A Delsarte–Yudin test of the cross-polytope in 6 dimensions as a ground state of 1/r⁶ on S⁵

N = 12 classical particles lie on the unit sphere in ℝ⁶, and r is the chord between two. The energy E sums 1/r⁶ over all 66 pairs, and E₀ is its minimum. The candidate is the vectors in ℝ⁶ with 1 entry ±1 and any others 0, normalized.

Bounds are rounded outwards (lower ones down, upper ones up).

A vector that shares j nonzero positions with a given one, i of them with the opposite sign, can be chosen in C(1, j) C(j, i) C(5, 1 − j) 2^(1 − j) ways, and the inner product is j − 2i.

With t = x·y = 1 − r²/2, a pair has f(t) = 1/(2 − 2t)³. The zonal polynomials of S⁵ are P₁ = t, P₂ = (6t² − 1)/5, P₃ = (8t³ − 3t)/5, P₄ = (80t⁴ − 48t² + 3)/35, … Decimals are calculated from unrounded values, and then rounded.
t | partners n | f | P₂ | P₃ | P₄
−1 | 1 | 1/64 | 1 | −1 | 1
0 | 10 | 1/8 | −1/5 | 0 | 3/35
So E/N = ½ Σ n f = 81/128. The candidate's structure factors S_k = 1 + Σ n P_k are S₁ = 0, S₂ = 0, S₃ = 0, S₄ = 20/7, so it's a 3-design. Any configuration's S_k are sums of squares, and for h = Σ c_k P_k,
2E/N = 12c₀ − h(1) + Σ n (f − h) + Σ_(k≥1) c_k S_k.
A bound needs h ≤ f and c₁, c₂, … ≥ 0.

Equality needs h to touch f at each of the candidate's values of t, tangentially except at −1. That takes degree 2, which the design's strength covers. The divided differences of f at −1, 0, 0 are
order 0: 1/64, 1/8, 1/8
order 1: 7/64, 3/8
order 2: 17/64
Newton's products expand as
t + 1 = 1 + P₁
(t + 1)t = 1/6 + P₁ + (5/6) P₂
So h = 65/384 + (3/8) P₁ + (85/384) P₂. The slack f − h = (1/64)(t + 1)t²(31 − 44t + 17t²)/(1 − t)³ is nonnegative on [−1, 1).

Hence E₀/N ≥ (12c₀ − h(1))/2 = (12 × 65/384 − 49/64)/2. Both slack sums vanish exactly on the candidate, so it is a ground state, and 0.632812 ≤ E₀/N ≤ 0.632813. Newton's products have no negative coefficient on P₁, P₂, …, so the proof works for every f with nonnegative derivatives: the candidate is universally optimal in Cohn and Kumar's sense.

Lower degrees give 0.52 (degree 1, contacts at −0.091).